Width of the first band of the optical superlattice 0.8 cos 2x + cos 4x + 1.5 cos 6x

An atom on the infinite line has H = −d²/dx² + V with V = 0.8 cos 2x + cos 4x + 1.5 cos 6x, of period π, in recoil units. Bound the width of band 1, counting the lowest as 1.

Bounds are rounded outwards (lower ones down, upper ones up). Percentages, and bounds on the width for this V, come from the printed numbers.

V is even, so by Floquet theory gap n lies between the levels aₙ and bₙ that grow out of cos nx and sin nx. Band 1 runs from a₀ to min(a₁, b₁), and bounding all three as below shows that these are a₀ and b₁. Subdividing the period proves V ≥ v = −1.8, against −3.3 from the amplitudes alone.

a₀ is the lowest level among 1, cos 2x, cos 4x, …, where
V × 1 = 0.8 cos 2x + cos 4x + 1.5 cos 6x
V cos 2x = 0.4 + 0.5 cos 2x + 1.15 cos 4x + 0.5 cos 6x + 0.75 cos 8x
V cos 4x = 0.5 + 1.15 cos 2x + 0.4 cos 6x + 0.5 cos 8x + 0.75 cos 10x
Twice the mean of f(H − E)g, for f and g up to cos 4x, is the matrix

  [−2E, 0.8, 1]
  [0.8, 4.5 − E, 1.15]
  [1, 1.15, 16 − E]

At E = −0.089 its pivots in Gaussian elimination (exact in sign) are 0.178, 0.993 and −0.787. As one is negative, min–max gives a₀ < −0.089. On the omitted waves H − E ≥ q² + v − E, where q ≥ 6 is the wave number. So the Schur complement is at least the matrix minus Σ uuᵀ/(q² + v − E), with u each wave's column of couplings. For the lower bound take E = −0.119:

omitted | u | denominator
cos 6x | (1.5, 0.5, 0.4) | 36 − 1.8 + 0.119 = 34.319
cos 8x | (0, 0.75, 0.5) | 64 − 1.8 + 0.119 = 62.319
cos 10x | (0, 0, 0.75) | 100 − 1.8 + 0.119 = 98.319

The entries that change are
(1, 1): 0.238 − 2.25/34.319 ≈ 0.17244
(1, 2): 0.8 − 0.75/34.319 ≈ 0.77815
(1, 3): 1 − 0.6/34.319 ≈ 0.98252
(2, 2): 4.619 − 0.25/34.319 − 0.5625/62.319 ≈ 4.60269
(2, 3): 1.15 − 0.2/34.319 − 0.375/62.319 ≈ 1.13815
(3, 3): 16.119 − 0.16/34.319 − 0.25/62.319 − 0.5625/98.319 ≈ 16.10461

The pivots become 0.172, 1.09 and 0.554. As none is negative, a₀ ≥ −0.119.

b₁ is the lowest level among sin x, sin 3x, sin 5x, …, where
V sin x = −0.4 sin x − 0.1 sin 3x − 0.25 sin 5x + 0.75 sin 7x
V sin 3x = −0.1 sin x − 0.75 sin 3x + 0.4 sin 5x + 0.5 sin 7x + 0.75 sin 9x
V sin 5x = −0.25 sin x + 0.4 sin 3x + 0.4 sin 7x + 0.5 sin 9x + 0.75 sin 11x
Up to sin 5x the matrix is

  [0.6 − E, −0.1, −0.25]
  [−0.1, 8.25 − E, 0.4]
  [−0.25, 0.4, 25 − E]

At E = 0.597 its pivots are 0.00300, 4.32 and −11.0. As one is negative, b₁ < 0.597. For the lower bound take E = 0.583:

omitted | u | denominator
sin 7x | (0.75, 0.5, 0.4) | 49 − 1.8 − 0.583 = 46.617
sin 9x | (0, 0.75, 0.5) | 81 − 1.8 − 0.583 = 78.617
sin 11x | (0, 0, 0.75) | 121 − 1.8 − 0.583 = 118.617

The entries that change are
(1, 1): 0.017 − 0.5625/46.617 ≈ 0.0049336
(1, 2): −0.1 − 0.375/46.617 ≈ −0.1080443
(1, 3): −0.25 − 0.3/46.617 ≈ −0.2564354
(2, 2): 7.667 − 0.25/46.617 − 0.5625/78.617 ≈ 7.6544822
(2, 3): 0.4 − 0.2/46.617 − 0.375/78.617 ≈ 0.3909398
(3, 3): 24.417 − 0.16/46.617 − 0.25/78.617 − 0.5625/118.617 ≈ 24.4056456

The pivots become 0.00493, 5.29 and 5.91. As none is negative, b₁ ≥ 0.583.

So 0.672 ≤ b₁ − a₀ ≤ 0.716. With other numbers of waves in each sector:

waves | a₀ | b₁ | uncertainty/width | time
1 | [−0.21, 0.01] | [0.583, 0.601] | 34% | 3 ms
2 | [−0.122, −0.070] | [0.583, 0.599] | 9.7% | 3 ms
3 | [−0.119, −0.089] | [0.583, 0.597] | 6.3% | 2 ms
4 | [−0.11694, −0.11672] | [0.5842893, 0.5842913] | 0.032% | 2 ms
5 | [−0.116932, −0.116912] | [0.58428936, 0.58429021] | 0.0030% | 2 ms
6 | [−0.1169310, −0.1169282] | [0.58428936, 0.58429021] | 0.00052% | 2 ms

The width therefore lies in [0.70121756, 0.70122121], about 70% of the free value 1 − 0.

A band's Wannier function is centred on x = 0 if its two edges have the same parity, and on π/2 otherwise (Kohn, Zak). Certified with up to 24 waves, and rounded outwards:

band | bottom | top | centre
1 | a₀ ≥ −0.12 | b₁ ≤ 0.59 | π/2
2 | a₁ ≥ 1.23 | b₂ ≤ 3.48 | π/2
3 | a₂ ≥ 4.42 | b₃ ≤ 8.23 | π/2

Changing one amplitude:

amplitude of cos 6x | width of band 1
−1.5 | [0.662, 0.663]
0 | [0.685, 0.686]
0.75 | [0.693, 0.694]
1.5 | [0.701, 0.702]
3 | [0.710, 0.711]
4.5 | [0.713, 0.714]